4 + 4 unequal charges on the sphere S² with the Riesz repulsion 1/r²

8 classical particles lie on the unit sphere in ℝ³: 4 of kind A with charge q = 1 and 4 of kind B with charge q = 2. A pair at chord distance r has the energy qq′ times 1/r². Enclose the lowest total energy E₀.

Bounds are rounded outwards (lower ones down, upper ones up) after allowing for numerical error, which can move even a round value. Unless stated otherwise, gaps come from the printed bounds, and shares of the gap are rounded so that they add up.

With t = x·y = 1 − r²/2, two unit charges have f(t) = 1/(2 − 2t). The zonal polynomials of S² are P₁ = t, P₂ = (3t² − 1)/2, P₃ = (5t³ − 3t)/2, P₄ = (35t⁴ − 30t² + 3)/8, … By the addition theorem, Σ_ij z_i z_j P_k(t_ij) ≥ 0 for any weights z.

First take z = q. Then any h = Σ c_k P_k ≤ f with c₁, c₂, … ≥ 0 gives E₀ ≥ [144c₀ − 20h(1)]/2, as Σq = 12 and Σq² = 20. That is the Delsarte–Yudin problem for M = 36/5 ≈ 7.2 equal particles. If their low multipoles vanished, a particle's partners would have Σ t^j = M⟨t^j⟩ − 1, with the uniform average ⟨t^j⟩, that is −1, 1.4, −1, 0.44, … The best h of degree m touches f at the nodes t of their Gauss or Radau rule, with weights w, and proves 10 Σ w f. The table uses the unrounded t and w.
m | t (w) | f(t) | lower bound
1 | −5/31 (6.2) | 0.4306 | 26.69
2 | −1 (1.37), 1/13 (4.83) | 0.2500, 0.5417 | 29.58
3 | −0.784 (2.11), 0.159 (4.09) | 0.2802, 0.5948 | 30.249

A single h touches f at the same t for all pairs, whatever their charges. Instead give pairs of the kinds a and b their own h_ab = c_ab + Σ G_k[a, b] P_k ≤ f. If the matrices G_k are positive semidefinite, each multipole term T_k = ½ Σ_ij q_i q_j G_k[a_i, a_j] P_k(t_ij) is nonnegative, and E is a constant plus Σ_pairs qq′(f − h_ab) + Σ T_k. A certificate of degree 3, checked in interval arithmetic, is
h_AA = 0.72642 + 0.8624 P₁ + 0.5489 P₂ + 0.2193 P₃
h_AB = 0.68004 + 0.7091 P₁ + 0.3771 P₂ + 0.1118 P₃
h_BB = 0.62949 + 0.5831 P₁ + 0.2591 P₂ + 0.057 P₃
The G_k pass an exact positivity test, with determinants 4.3×10⁻⁵, 1.6×10⁻⁵, 8.6×10⁻⁷. The constant is qq′c_ab for each pair, less ½q² Σ_k G_k[a, a] for each particle:
E₀ ≥ 6 × 0.72642 + 32 × 0.68004 + 24 × 0.62949 − 2 × 1.6306 − 8 × 0.8992 = 30.77276.

Semidefinite programs give the best certificates. The middle columns are the dual optimum's nearest shell with at least 0.05 partners, as t (partners), and are uncertified.
degree | A around A | A around B | B around B | lower bound | seconds
1 | −0.039 (3) | −0.131 (4) | −0.23 (3) | 26.79 | 0.08
2 | 0.262 (2.86) | 0.124 (2.71) | −0.039 (2.67) | 29.837 | 0.1
3 | 0.433 (1.29) | 0.234 (2.8) | −0.012 (2.02) | 30.7742 | 0.1
4 | 0.433 (1.29) | 0.234 (2.8) | −0.012 (2.02) | 30.7742 | 0.2
7 | 0.431 (1.38) | 0.235 (2.73) | −0.013 (2.09) | 30.7751 | 0.3
14 | 0.432 (1.34) | 0.235 (2.76) | −0.013 (2.06) | 30.7752 | 0.6

The best of 800 numerical descents (point group D2d) has its nearest pairs in these ranges (up to four in a row).
pairs | t (partners) | energy of all such pairs
A around A | 0.42 (1), −0.71 (2) | 2.89460
A around B | 0.29 (1), 0.23 (2), −0.75 (1) | 18.28853
B around B | −0.07 (2), −0.85 (1) | 9.61310
So 30.7752 ≤ E₀ ≤ 30.7963. Relative to the upper bound, the gap is 1.8% with a single h of degree 3, and with matrices 13% at degree 1, 3.1% at 2, 0.072% at 3, 0.072% at 4, 0.069% at 7 and 0.069% at 14.

From unrounded values, the last gap comes from f − h on AB pairs (52%), f − h on BB pairs (20%), T₂ (16%), f − h on AA pairs (6%) and other terms, each no larger (6% in all). In the degree-14 certificate, the top eigenvectors of G₁, G₂, …, times the charges, weight a B 1.65, 1.38, 1.02 times as much as an A, against the charge ratio 2.